The spin of six strongly repelling electrons on a seven-site cluster with 16 bonds

The seven sites have one orbital each, and the 16 bonds are 1–2–…–7, 1–3, 1–4, 1–5, 1–6, 1–7, 2–4, 2–5, 2–6, 2–7 and 3–7. The Hamiltonian is H = −t Σ hᵢⱼ + U Σ nᵢ↑nᵢ↓, where hᵢⱼ = Σσ (c†ᵢσ cⱼσ + h.c.) hops along a bond. Here t = 1, so energies are in units of t.

This finite Hubbard model holds six electrons, and E(S) is its lowest energy with total spin S. Which spin does the ground state have at large U, and from which U on can that be proved?

Each U that suffices for the proof is rounded up, as are bounds marked ≤. Ratios come from the printed numbers.

The one-electron levels are −4.701562, −0.618034 (twice), 1, 1.618034 (twice) and 1.701562. The fully polarized state fills the lowest six, for an energy of −1.7016 at any U. There is one hole, and the product of the matrix elements −t is negative around the loop through sites 1, 2 and 3, so Nagaoka's sign condition fails. Let T be the hopping, P project on states with no doubly occupied site, and Q = 1 − P. At U = ∞ only PTP is left.

S | multiplets in P | in Q | lowest of T | lowest of PTP
0 | 35 | 455 | −11.8753 | −2.91494
1 | 63 | 525 | −10.2572 | −2.89210
2 | 35 | 105 | −8.0212 | −2.60972
3 | 7 | 0 | −1.7016 | −1.70156

The singlet wins at U = ∞, and since that state feels no repulsion, its energy E* ≈ −2.91494 is an upper bound at every U. For another spin, let γ be the height of PTP above E*, and κ the depth of T below E*, so that Q(H − E*)Q ≥ U − κ. With B = QTP, the Schur complement shows that this spin lies above E* once U > κ + ‖B(PTP − E*)⁻¹B†‖, and more crudely once U > κ + ‖B‖²/γ. For S = 1 the crude value is about 7.3423 + 25.56/0.02284. Keeping all of QHQ gives the exact U at which the spin passes E*. Each value is rounded up and verified (0.1 s in all), and covers every larger U. S = 3 has no states in Q, and stays above E*.

S | κ | γ | ‖B‖² | U that suffices: crude | with the resolvent | with all of QHQ
1 | 7.3423 | 0.02284 | 25.56 | 1127 | 1090 | 1082
2 | 5.1063 | 0.30522 | 20.00 | 70.7 | 61.2 | 55.3

So the ground state is a singlet for every U ≥ 1082. The crude test asks for 1.04 times that, and the resolvent for 1.01 times. The singlet's own energy is lower at finite U, and an upper bound found at one U holds for all smaller U. Using it in place of E* extends the proof a step at a time.

from U | E(0) ≤ | first other spin to reach it | proved down to U
1082 | −2.9415 | 1 | 500
500 | −2.9724 | 1 | 307
307 | −3.0084 | 1 | 212
212 | −3.0501 | 1 | 156
156 | −3.0983 | 1 | 120
120 | −3.1527 | 1 | 94
94 | −3.2176 | 1 | 75.1
75.1 | −3.2925 | 1 | 60.9

Together these prove S = 0 for all U ≥ 60.9, where we stop. Uncertified values of E(S) − E*, for the spins that depend on U, are:

U | S = 0 | S = 1 | S = 2
10 | −2.376 | −2.156 | −1.281
20 | −1.330 | −1.150 | −0.521
50 | −0.562 | −0.463 | −0.031
100 | −0.285 | −0.222 | 0.136
200 | −0.143 | −0.100 | 0.220
500 | −0.058 | −0.027 | 0.271
1000 | −0.029 | −0.002 | 0.288

Other electron numbers N < 7 go the same way.

N | E* | other S | κ | γ | ‖B‖² | U with the resolvent | with all of QHQ
2 | −7.7457 (S = 0) | 1 | −2.4261 | 2.4261 | 0.00 | 0 | 0
3 | −7.4741 (S = 1/2) | 3/2 | −1.5365 | 1.5365 | 0.00 | 0 | 0
4 | −7.0935 (S = 1) | 0 | 3.5457 | 0.5071 | 26.65 | 51.3 | 43.1
4 | the same | 2 | −2.1559 | 2.1559 | 0.00 | 0 | 0
5 | −5.2759 (S = 1/2) | 3/2 | 4.3633 | 0.4213 | 21.71 | 55.2 | 47.9
5 | the same | 5/2 | −1.9563 | 1.9563 | 0.00 | 0 | 0